Ising model on the ABC-stacked triangular lattice, with J₁, J₂, J₃, J₄, J₆ and h

The infinite ABC-stacked triangular lattice consists of the integer points (x, y, z) with x − y ≡ z mod 3, with metric R² = x² + xy + y² + 4z². Each site has a spin σ = ±1, and H = Σ J σᵢσⱼ − Σ h σᵢ, counting each pair once, with couplings labelled by symmetry class.

class | R² | example | pairs per site
1 | 3 | (0,0,0) to (1,1,0) | 3
2 | 5 | (0,0,0) to (1,0,1) | 3
3 | 8 | (0,0,0) to (0,2,1) | 3
4 | 9 | (0,0,0) to (3,0,0) | 3
6 | 12 | (0,0,0) to (2,2,0) | 3

Bound the ground-state energy per site, E₀, for (J₁, J₂, J₃, J₄, J₆, h) = (6, 1, 1, −1, 3, 1), (4, 1, 1, −1, 1, 39), (5, −3, 2, 2, 1, 40), (12, 2, 2, 2, 3, 97), (5, 3, 4, 1, 3, 8) and (12, 10, 7, 3, 7, 81).

With spatial averages M = ⟨σ⟩ and C = ⟨σᵢσⱼ⟩, the energy per site is E = 3J₁C₁ + 3J₂C₂ + 3J₃C₃ + 3J₄C₄ + 3J₆C₆ − hM. An inequality that holds in every state of a small cluster can be averaged over all the cluster's symmetry images. That makes it a linear constraint on these moments in any configuration, periodic or not. Below, a, b, c, … are the values on a cluster's sites, in order, and brackets give the classes of their pairs. Each step adds a constraint that the last optimum violates, and minimizes E again. The steps were picked from a wider search, with the final certificate known.

For (6, 1, 1, −1, 3, 1), E = −M + 18C₁ + 3C₂ + 3C₃ − 3C₄ + 9C₆. Term by term, E ≥ −37 at the moments (M, C₁, C₂, C₃, C₄, C₆) = (1, −1, −1, −1, 1, −1).
On the pair a (0,0,0), b (2,2,0) [in class 6], L₁ = ⟨(1−a)(1−b)⟩ = 1 − 2M + C₆ ≥ 0. It was −2 at the last optimum; now linear programming gives E ≥ −36 at (0, −1, −1, −1, 1, −1).
On the equilateral triangle a (2,−1,0), b (0,0,0), c (1,1,0) [all pairs in class 1], ⟨(a+b+c)²⟩ = 3 + 6C₁ ≥ 1, as the sum is odd, so L₂ = 1 + 3C₁ ≥ 0. It was −2; now E ≥ −24 at (0, −1/3, −1, −1, 1, −1).
On (4,−2,0), (0,0,0), (2,2,0) [all pairs in class 6], (a+b+c)² ≥ 1 gives L₃ = 1 + 3C₆ ≥ 0. It was −2; now E ≥ −55/3 at (1/3, −1/3, −1, −1, 1, −1/3).
On (0,0,0), (2,2,0), (0,2,1) [ac, bc in class 3; ab in 6], (a+b+c)² ≥ 1 gives L₄ = 1 + 2C₃ + C₆ ≥ 0. It was −4/3; now E ≥ −49/3 at (1/3, −1/3, −1, −1/3, 1, −1/3).
On (0,0,0), (1,1,0), (1,0,1) [ab in 1; ac, bc in 2], (a+b+c)² ≥ 1 gives L₅ = 1 + C₁ + 2C₂ ≥ 0. It was −4/3; now E ≥ −43/3 at (1/3, −1/3, −1/3, −1/3, 1, −1/3).
On the tetrahedron a (2,−1,0), b (0,0,0), c (1,1,0), d (1,0,1) [ab, ac, bc in 1; ad, bd, cd in 2], ⟨(a+b+c+d−1)²⟩ = 5 − 8M + 6C₁ + 6C₂ ≥ 1, so L₆ = 2 − 4M + 3C₁ + 3C₂ ≥ 0. It was −4/3; now E ≥ −14 at (0, −1/3, −1/3, −1/3, 1, −1/3).
On a (0,0,0), b (1,1,0), c (−1,2,0), d (1,0,1), e (0,2,1) [ab, ac, bc, de in 1; ad, bd, be, ce in 2; ae, cd in 3], ⟨(a+b+c+d+e)²⟩ = 5 + 8C₁ + 8C₂ + 4C₃ ≥ 1, so L₇ = 1 + 2C₁ + 2C₂ + C₃ ≥ 0. It was −2/3; now E ≥ −53/4 at (1/4, −1/3, 0, −1/3, 1, −1/3).
On (0,0,0), (3,0,0), (1,0,1) [ac in 2; bc in 3; ab in 4], (b+c−a)² ≥ 1 gives L₈ = 1 − C₂ + C₃ − C₄ ≥ 0. It was −1/3; now E ≥ −77/6 at (1/6, −1/3, −1/9, −1/9, 1, −1/3).
On the octahedron a (0,0,0), b (1,1,0), c (−1,2,0), d (1,0,1), e (−1,1,1), f (0,2,1) [ab, ac, bc, de, df, ef in 1; ad, ae, bd, bf, ce, cf in 2; af, be, cd in 3], ⟨(a+b+c+d+e+f−1)²⟩ = 7 − 12M + 12C₁ + 12C₂ + 6C₃ ≥ 1, so L₉ = 1 − 2M + 2C₁ + 2C₂ + C₃ ≥ 0. It was −1/3; now E ≥ −38/3 at (0, −1/3, −1/9, −1/9, 1, −1/3).
The certificate is E + 38/3 = (14/3)L₂ + 3L₃ + (3/2)L₇ + L₈ + (1/2)L₉ + 2(1 − C₄), in which no term is negative. From above, a search of periodic cells suggests σ = −1 only where 2x + z ≡ 0, 1, 2 mod 6 (6-site cell). Per cell 12 of 18, 10 of 18, 10 of 18, 0 of 18 and 12 of 18 pairs are antiparallel, which matches the optimum, so E₀ = −38/3.
Relative to the ordering energy (a uniformly random configuration’s energy minus this one’s), 38/3, the gap went 192%, 184%, 89%, 45%, 29%, 13%, 11%, 4.6%, 1.3%, 0, and dropping one constraint reopens it to 74% (L₂), 46% (L₃), 7.9% (L₇), 2.6% (L₈) or 1.3% (L₉). For general couplings the multipliers are (3J₁ − 2J₂ − 2J₃)/3 on L₂, J₆ on L₃, (2J₂ + 2J₃ − h)/2 on L₇, 2J₃ − J₂ on L₈, h/2 on L₉ and J₂ − 2J₃ − 3J₄ on (1 − C₄). Varying h alone, the proof holds for 0 ≤ h ≤ 4. Above 4 the structure is beaten by σ = −1 only where y ≡ 0 mod 3 (3-site cell), with moments (1/3, −1/3, 1/9, 1/9, 1, −1/3).

For (4, 1, 1, −1, 1, 39), E = −39M + 12C₁ + 3C₂ + 3C₃ − 3C₄ + 3C₆. With L₁ to L₉, E ≥ −37 at (1, −1/3, 1, −1/3, −1/3, 1).
On (0,0,0), (1,1,0) [in class 1], L₁₀ = ⟨(1−a)(1−b)⟩ = 1 − 2M + C₁ ≥ 0. It was −4/3; now E ≥ −29 at (1, 1, −1/3, −1/3, 1, 1).
On (0,0,0), (0,2,1) [in class 3], L₁₁ = ⟨(1−a)(1−b)⟩ = 1 − 2M + C₃ ≥ 0. It was −4/3; now E ≥ −25 at (1, 1, −1/3, 1, 1, 1).
On (0,0,0), (1,0,1) [in class 2], L₁₂ = ⟨(1−a)(1−b)⟩ = 1 − 2M + C₂ ≥ 0. It was −4/3; now E ≥ −45/2 at (1/2, 0, 0, 0, 1, 0).
On the sites of L₇, ⟨(a+b+c+d+e−2)²⟩ = 9 − 20M + 8C₁ + 8C₂ + 4C₃ ≥ 1, so L₁₃ = 2 − 5M + 2C₁ + 2C₂ + C₃ ≥ 0. It was −1/2; now E ≥ −111/5 at (3/5, 1/5, 1/5, 1/5, 1, 1/5).
On the sites of L₉, ⟨(a+b+c+d+e+f−3)²⟩ = 15 − 36M + 12C₁ + 12C₂ + 6C₃ ≥ 1, so L₁₄ = 7 − 18M + 6C₁ + 6C₂ + 3C₃ ≥ 0. It was −4/5; now E ≥ −22 at (2/3, 1/3, 1/3, 1/3, 1, 1/3).
The certificate is E + 22 = 3L₁ + (21/2)L₁₀ + (9/4)L₁₁ + (3/2)L₁₂ + (1/4)L₁₄ + 3(1 − C₄). Take σ = −1 only where 2x + z ≡ 0 mod 6 (6-site cell). Per cell 6 of 18, 6 of 18, 6 of 18, 0 of 18 and 6 of 18 pairs are antiparallel, which matches the optimum, so E₀ = −22.
Relative to the ordering energy, 22, the gap went 68%, 32%, 14%, 2.3%, 0.91%, 0, and dropping one constraint reopens it to 14% (L₁), 35% (L₁₀), 4.5% (L₁₂) or 0.91% (L₁₄). Dropping just L₁₁ costs nothing. As C₁ = 1/3 − (1/2)L₁₁ − L₁₂ + (1/6)L₁₄, any configuration within ε of E₀ has 1/3 − (2/3)ε ≤ C₁ ≤ 1/3 + (2/3)ε.

For (5, −3, 2, 2, 1, 40), E = −40M + 15C₁ − 9C₂ + 6C₃ + 6C₄ + 3C₆. With L₁ to L₁₄, E ≥ −109/3 at (1/3, −1/3, 1, −1/3, −1, −1/3).
On (0,0,0), (3,0,0) [in class 4], L₁₅ = ⟨(1−a)(1−b)⟩ = 1 − 2M + C₄ ≥ 0. It was −2/3; now E ≥ −97/3 at (1/3, −1/3, 1, −1/3, −1/3, −1/3).
On the sites of L₅, (a+b−c)² ≥ 1 gives L₁₆ = 1 + C₁ − 2C₂ ≥ 0. It was −4/3; now E ≥ −79/3 at (1/3, −1/3, 1/3, −1/3, −1/3, −1/3).
On the sites of L₆, ⟨(a+b+c−d−1)²⟩ = 5 − 4M + 6C₁ − 6C₂ ≥ 1, so L₁₇ = 2 − 2M + 3C₁ − 3C₂ ≥ 0. It was −2/3; now E ≥ −71/3 at (1/3, −2/9, 2/9, −1/3, −1/3, −1/3).
On the centred hexagon a (2,−1,0), b (0,0,0), c (3,0,0), d (1,1,0), e (−1,2,0), f (2,2,0), g (0,3,0) [ab, ac, ad, bd, be, cd, cf, de, df, dg, eg, fg in 1; ae, af, bc, bg, cg, ef in 4; ag, bf, ce in 6], ⟨(a+b+c+d+e+f+g−4)²⟩ = 23 − 56M + 24C₁ + 12C₄ + 6C₆ ≥ 1, so L₁₈ = 11 − 28M + 12C₁ + 6C₄ + 3C₆ ≥ 0. It was −4; now E ≥ −65/3 at (1/3, 1/9, 5/9, −1/3, −1/3, −1/3).
On a (2,−1,0), b (0,0,0), c (2,2,0), d (1,0,1), e (0,2,1) [ab, de in 1; ad, bd in 2; be, ce in 3; ac in 4; ae, cd in a further class 5, with R² = 11; bc in 6], ⟨(a+b+c−d+e−2)²⟩ = 9 − 12M − 4C₂ + 4C₃ + 2C₄ + 2C₆ ≥ 1, so L₁₉ = 4 − 6M − 2C₂ + 2C₃ + C₄ + C₆ ≥ 0. It was −4/9; now E ≥ −107/5 at (3/5, 1/3, 3/5, 1/5, 1/5, 1/5).
The certificate is E + 107/5 = (3/5)L₁ + (24/5)L₁₁ + (9/5)L₁₅ + (13/5)L₁₇ + (3/5)L₁₈ + (3/5)L₁₉. Take σ = −1 only where 2x − 3y − 2z ≡ 0, 3 mod 10 (10-site cell). Per cell 10 of 30, 6 of 30, 12 of 30, 12 of 30 and 12 of 30 pairs are antiparallel, which matches the optimum, so E₀ = −107/5.
Relative to the ordering energy, 107/5, the gap went 70%, 51%, 23%, 11%, 1.2%, 0, and dropping one constraint reopens it to 0.47% (L₁), 7.5% (L₁₁), 2.8% (L₁₅), 3.5% (L₁₇), 11% (L₁₈) or 1.2% (L₁₉). The simpler choice of σ = −1 only where x − 2y − z ≡ 0 mod 7 (7-site cell) has moments (5/7, 3/7, 13/21, 3/7, 3/7, 3/7), so the certificate's nonzero term is L₁₉ = 4/21, and it lies (3/5)·(4/21) = 4/35 above the lower bound.

For (12, 2, 2, 2, 3, 97), E = −97M + 36C₁ + 6C₂ + 6C₃ + 6C₄ + 9C₆. With L₁ to L₁₉, E ≥ −87/2 at (1/2, 0, 1/3, 0, 1/2, 0).
On a (1,−2,0), b (2,−1,0), c (0,0,0), d (3,0,0), e (1,1,0), f (−1,2,0) [ab, ac, bc, bd, be, ce, cf, de, ef in 1; ae, bf, cd in 4; ad, af, df in 6], ⟨(a+b+c+d+e+f−3)²⟩ = 15 − 36M + 18C₁ + 6C₄ + 6C₆ ≥ 1, so L₂₀ = 7 − 18M + 9C₁ + 3C₄ + 3C₆ ≥ 0. It was −1/2; now E ≥ −216/5 at (3/5, 1/5, 1/3, 1/5, 7/15, 1/5).
On a (1,−2,0), b (2,−1,0), c (0,0,0), d (3,0,0), e (1,1,0), f (−1,2,0), g (1,0,1) [ab, ac, bc, bd, be, ce, cf, de, ef in 1; bg, cg, eg in 2; ag, dg, fg in 3; ae, bf, cd in 4; ad, af, df in 6], ⟨(a+b+c+d+e+f+g−4)²⟩ = 23 − 56M + 18C₁ + 6C₂ + 6C₃ + 6C₄ + 6C₆ ≥ 1, so L₂₁ = 11 − 28M + 9C₁ + 3C₂ + 3C₃ + 3C₄ + 3C₆ ≥ 0. It was −2/5; now E ≥ −85/2 at (1/2, 0, 1/3, 0, 2/3, 0).
The certificate is E + 85/2 = 3L₁ + (69/4)L₁₀ + (3/8)L₁₁ + (1/8)L₁₄ + (1/4)L₂₀ + (7/4)L₂₁. Take σ = −1 only where y + 4z ≡ 0, 3 mod 8 (8-site cell). Per cell 12 of 24, 8 of 24, 12 of 24, 4 of 24 and 12 of 24 pairs are antiparallel, which matches the optimum, so E₀ = −85/2.
Relative to the ordering energy, 85/2, the gap went 2.4%, 1.6%, 0, and dropping one constraint reopens it to 6.1% (L₁), 7.6% (L₁₀), 0.078% (L₁₄), 0.39% (L₂₀) or 1.6% (L₂₁). Dropping just L₁₁ costs nothing. For general couplings the multipliers are 3J₆ − 3J₄ on L₁, (3h − 6J₁ − 12J₂ − 18J₃ − 18J₄ − 18J₆)/4 on L₁₀, (18J₁ − 12J₂ + 42J₃ − 18J₄ + 18J₆ − 3h)/8 on L₁₁, (6J₁ + 4J₂ + 6J₃ − 6J₄ + 6J₆ − h)/8 on L₁₄, (6J₁ + 6J₃ − 2J₄ + 6J₆ − h)/4 on L₂₀ and (6J₄ + h − 6J₁ − 6J₃ − 6J₆)/4 on L₂₁. Varying J₄ alone, the proof holds for 5/6 ≤ J₄ ≤ 13/6.

For (5, 3, 4, 1, 3, 8), E = −8M + 15C₁ + 9C₂ + 12C₃ + 3C₄ + 9C₆. With L₁ to L₂₁, E ≥ −15 at (0, −1/3, 0, −1/3, −1, −1/3).
On (0,0,0), (3,0,0), (0,3,0) [all pairs in class 4], (a+b+c)² ≥ 1 gives L₂₂ = 1 + 3C₄ ≥ 0. It was −2; now E ≥ −13 at (0, −1/3, 0, −1/3, −1/3, −1/3).
On the sites of L₂₁, ⟨(a+b+c+d+e+f+g)²⟩ = 7 + 18C₁ + 6C₂ + 6C₃ + 6C₄ + 6C₆ ≥ 1, so L₂₃ = 1 + 3C₁ + C₂ + C₃ + C₄ + C₆ ≥ 0. It was −1; now E ≥ −74/7 at (2/7, 0, −1/21, −1/3, −2/7, −1/3).
On the tetrahedron a (1,−2,0), b (3,0,0), c (−1,2,0), d (1,0,1) [ad, bd, cd in 3; ab, ac, bc in 6], ⟨(a+b+c+d−1)²⟩ = 5 − 8M + 6C₃ + 6C₆ ≥ 1, so L₂₄ = 2 − 4M + 3C₃ + 3C₆ ≥ 0. It was −8/7; now E ≥ −10 at (0, −1/3, 0, −1/3, 2/3, −1/3).
The certificate is E + 10 = (3/4)L₃ + (9/4)L₄ + 3L₉ + 3L₂₃ + (1/2)L₂₄. Take σ = −1 only where y + 4z ≡ 0, 1, 3, 6 mod 8 (8-site cell). Per cell 16 of 24, 12 of 24, 16 of 24, 4 of 24 and 16 of 24 pairs are antiparallel, which matches the optimum, so E₀ = −10.
Relative to the ordering energy, 10, the gap went 50%, 30%, 5.7%, 0, and dropping one constraint reopens it to 30% (L₂₃) or 5.7% (L₂₄). Dropping just L₃, L₄ or L₉ costs nothing. The simpler choice of σ = −1 only where 2x − y + z ≡ 0, 1, 2 mod 6 (6-site cell) has moments (0, 1/9, −5/9, −1/9, −1/3, −1/3), so the certificate's nonzero terms are L₄ = 4/9 and L₂₄ = 2/3, and it lies (9/4)·(4/9) + (1/2)·(2/3) = 4/3 above the lower bound.

For (12, 10, 7, 3, 7, 81), E = −81M + 36C₁ + 30C₂ + 21C₃ + 9C₄ + 21C₆. With L₁ to L₂₄, E ≥ −122/3 at (1/3, 1/9, −1/3, 1/9, −1/3, −1/3).
On the sites of L₂₁, ⟨(a+b+c+d+e+f+g−2)²⟩ = 11 − 28M + 18C₁ + 6C₂ + 6C₃ + 6C₄ + 6C₆ ≥ 1, so L₂₅ = 5 − 14M + 9C₁ + 3C₂ + 3C₃ + 3C₄ + 3C₆ ≥ 0. It was −4/3; now E ≥ −702/19 at (5/19, 13/57, −9/19, 1/57, −1/3, −1/3).
On a (0,1,−1), b (2,−1,0), c (0,0,0), d (1,1,0), e (1,0,1), add these lines, whose means follow the arrows:
  −(a + c + d + e) → −4M
  cd → C₁
  ac + ad + be + ce + de → 5C₂
  −ab → −C₃
Over 2⁵ states the least sum is −3, so L₂₆ = 3 − 4M + C₁ + 5C₂ − C₃ ≥ 0. It was −4/19; now E ≥ −110/3 at (1/3, 1/9, −1/3, 1/9, 1/9, −1/3).
The certificate is E + 110/3 = (5/4)L₁ + (41/12)L₉ + (10/3)L₁₂ + (43/12)L₂₄ + 3L₂₅ + (13/6)L₂₆. Take σ = −1 only where 2x − y + z ≡ 0, 1 mod 6 (6-site cell). Per cell 8 of 18, 12 of 18, 8 of 18, 8 of 18 and 12 of 18 pairs are antiparallel, which matches the optimum, so E₀ = −110/3.
Relative to the ordering energy, 110/3, the gap went 11%, 0.77%, 0, and dropping one constraint reopens it to 1.5% (L₉), 9.1% (L₂₄), 11% (L₂₅) or 0.77% (L₂₆). Dropping just L₁ or L₁₂ costs nothing. As C₄ = 1/9 − (7/3)L₁ − (16/9)L₉ − (2/9)L₁₂ + (4/9)L₂₄ + (1/3)L₂₅ + (5/9)L₂₆, any configuration within ε of E₀ has 1/9 − (28/15)ε ≤ C₄ ≤ 1/9 + (10/39)ε.

The searches whose results were kept took 1 s.